Adsorbed layer on the honeycomb lattice, with a hard core, V₅ and V₆

The infinite honeycomb lattice consists of the integer points (x, y) with x − y not divisible by 3, with metric R² = x² + xy + y². Each site has an occupation n = 0 or 1, and H = Σ V nᵢnⱼ, counting each pair once, with couplings labelled by symmetry class. No two particles may form a pair of class 1, 2, 3 or 4. The particles model adatoms on the threefold hollows of a close-packed layer, ignoring any lower symmetry of the substrate.

class | R² | example | pairs per site
1 | 1 | (1,0) to (0,1) | 3/2
2 | 3 | (2,0) to (0,1) | 3
3 | 4 | (−1,0) to (1,0) | 3/2
4 | 7 | (−2,0) to (0,1) | 3
5 | 9 | (−2,0) to (1,0) | 3
6 | 12 | (−2,0) to (0,2) | 3

Bound the least energy per site E₀ at each coverage θ from 0 to close packing, for (V₅, V₆) = (3, 1), (8, 3) and (8, 7).

With spatial averages θ = ⟨n⟩ and P = ⟨nᵢnⱼ⟩, the energy per site is E = 3V₅P₅ + 3V₆P₆. An inequality that holds in every state of a small cluster can be averaged over all the cluster's symmetry images. That makes it a linear constraint on these moments in any configuration, periodic or not. Below, a, b, c, … are the values on a cluster's sites, in order, and brackets give the classes of their pairs. Coexisting domains of two structures attain the chord between their points (θ, E). Kanamori's method proves a chord to be E₀ by writing E minus the chord as a sum of nonnegative terms.

For (3, 1), E = 9P₅ + 3P₆. A search of periodic cells suggests these structures, with moments (θ, P₅, P₆):
I: the empty lattice; (0, 0, 0); E = 0
II: particles only where 4x − y ≡ 1, 17 mod 33 (22-site cell); (1/11, 0, 0); E = 0
III: particles only at (2,−3), (−2,−1), (4,0), (0,1), (0,5), (2,7), with periods (−6,9), (7,4) (58-site cell); (3/29, 0, 1/29); E = 3/29
IV: particles only at (−1,−2), (4,−1), (−5,0), (0,1), (6,2), (2,3), with periods (8,−4), (1,10) (56-site cell); (3/28, 0, 1/21); E = 1/7
V: particles only at (1,0), with periods (2,2), (−2,4) (8-site 2×2 cell); (1/8, 0, 1/8); E = 3/8
VI: particles only at (0,1), with periods (3,0), (0,3) (6-site √3×√3 cell); (1/6, 1/6, 0); E = 3/2

Chord I–II is exact, as E = 9P₅ + 3P₆ ≥ 0.
On the 17-site cluster a (2,−2), b (3,−2), c (0,−1), d (1,−1), e (3,−1), f (4,−1), g (1,0), k (2,0), l (4,0), m (−1,1), o (0,1), p (2,1), r (3,1), s (0,2), t (1,2), u (3,2), v (1,3), add these lines, whose means follow the arrows:
  −(d + e + g + k + m + o + p + r + s + t + v) → −11θ
  bo + cs + dt + es + ft + gv + mp + or + su → 9P₅
  dr + em + ev + mv → 4P₆
  dv + mr − (bu + cf) → 0, in a further class 8, with R² = 16
  cv + mu − (au + cl) → 0, in a further class 10, with R² = 21
Over 105 allowed states the least sum is −1, so L₁ = 1 − 11θ + 9P₅ + 4P₆ ≥ 0.
Chord II–III is exact, as E − ((33/4)θ − 3/4) = (3/4)L₁ + (9/4)P₅ ≥ 0.
On the 12-site cluster a (2,−2), b (0,−1), c (1,−1), d (3,−1), e (−1,0), f (1,0), g (2,0), k (−1,1), l (0,1), m (2,1), o (0,2), p (1,2), add:
  −(a + b + c + d + f + g + k + l + m + o) → −10θ
  ak + am + bd + bo + do + km → 6P₅
  ao + bm + dk − ep → 2P₆
Over 31 allowed states the least sum is −1, so L₂ = 1 − 10θ + 6P₅ + 2P₆ ≥ 0.
Chord III–IV is not proved: E − ((32/3)θ − 55/54) = (13/27)L₁ + (29/54)L₂ + (13/9)P₅ ≥ 0 falls 1/54 short.
Chord IV–V is not proved: E − (13θ − 23/18) = (2/9)L₁ + (19/18)L₂ + (2/3)P₅ ≥ 0 falls 1/36 short, at moments (1/9, 0, 1/18) for which no structure was found.
On a (0,−1), b (1,−1), c (−1,0), d (1,0), e (2,0), f (−1,1), g (0,1), k (−2,2), l (0,2) [ab, ac, ad, ae, af, ag, ak, bc, bd, be, bf, bg, bl, cd, cf, cg, ck, cl, de, df, dg, dk, dl, ef, eg, el, fg, fk, fl, gk, gl, kl excluded; al, bk, ce in class 5; ek in 6], the integer N = a+b+c+d+e+f+g+k+l has ⟨N⟩ = 9θ and ⟨N²⟩ = 9θ + 6P₅ + 2P₆, so (N−1)(N−2) ≥ 0 gives L₃ = 1 − 9θ + 3P₅ + P₆ ≥ 0.
Chord V–VI is exact, as E − (27θ − 3) = 3L₃ ≥ 0.
On (1,0), (4,0), (0,2) [ac excluded; ab in 5; bc in 6], (a−b+c)(a−b+c−1) ≥ 0 gives L₄ = θ − P₅ − P₆ ≥ 0.
Also 1/6 − θ = (1/6)L₃ + (1/2)L₄ + (1/3)P₆, so VI is close-packed.

So at chemical potential μ the ground state has θ = 1/11 for 0 < μ < 33/4. This leaves out the structures next to an unproved chord. A linear program at fixed θ also bounds E₀, starting from the range that the one-site moment leaves each term alone (Fréchet's inequalities). The table gives its bound at the θ of II, III, IV, V and VI as larger clusters are admitted, and the worst gap there, relative to |E| = 3/2 of VI.

θ | 1/11 | 3/29 | 3/28 | 1/8 | 1/6 | gap
each term alone (Fréchet) | 0 | 0 | 0 | 0 | 0 | 100%
plus L on ≤ 3 sites | 0 | 0 | 0 | 0 | 0 | 100%
plus L on ≤ 9 sites | 0 | 0 | 0 | 3/8 | 3/2 | 9.5%
plus L on ≤ 12 sites | 0 | 3/58 | 3/28 | 3/8 | 3/2 | 3.4%
plus L on ≤ 17 sites | 0 | 3/29 | 15/112 | 3/8 | 3/2 | 0.60%

For (8, 3), E = 24P₅ + 9P₆. The candidates are:
I: θ = 0, E = 0
II: θ = 1/11, E = 0
III: θ = 3/29, E = 9/29
VII: particles only where 7x − y ≡ 1, 5 mod 24 (16-site cell); (1/8, 1/24, 0); E = 1
VI: θ = 1/6, E = 4

Chord I–II is exact, as E = 24P₅ + 9P₆ ≥ 0.
Chord II–III is exact, as E − ((99/4)θ − 9/4) = (9/4)L₁ + (15/4)P₅ ≥ 0.
Chord III–VII is not proved: E − (32θ − 55/18) = (13/9)L₁ + (29/18)L₂ + (4/3)P₅ ≥ 0 falls 1/18 short, at moments (1/9, 0, 1/18) for which no structure was found.
Chord VII–VI is exact, as E − (72θ − 8) = 8L₃ + P₆ ≥ 0.
So θ = 1/11 for 0 < μ < 99/4. This leaves out the structures next to an unproved chord. At θ = 1/6 the linear program's bound, with Fréchet's inequalities always kept, drops from 4 to 8/3 without L₃. No other single L matters there.

For (8, 7), E = 24P₅ + 21P₆. The candidates are:
I: θ = 0, E = 0
II: θ = 1/11, E = 0
VII: θ = 1/8, E = 1
VI: θ = 1/6, E = 4

Chord I–II is exact, as E = 24P₅ + 21P₆ ≥ 0.
Chord II–VII is exact, as E − ((88/3)θ − 8/3) = (8/3)L₁ + (31/3)P₆ ≥ 0.
Chord VII–VI is exact, as E − (72θ − 8) = 8L₃ + 13P₆ ≥ 0.
So θ = 1/11 for 0 < μ < 88/3 and θ = 1/8 for 88/3 < μ < 72. At θ = 1/6 the linear program's bound drops from 4 to 8/3 without L₃. No other single L matters there.

The searches whose results were kept took 2 s.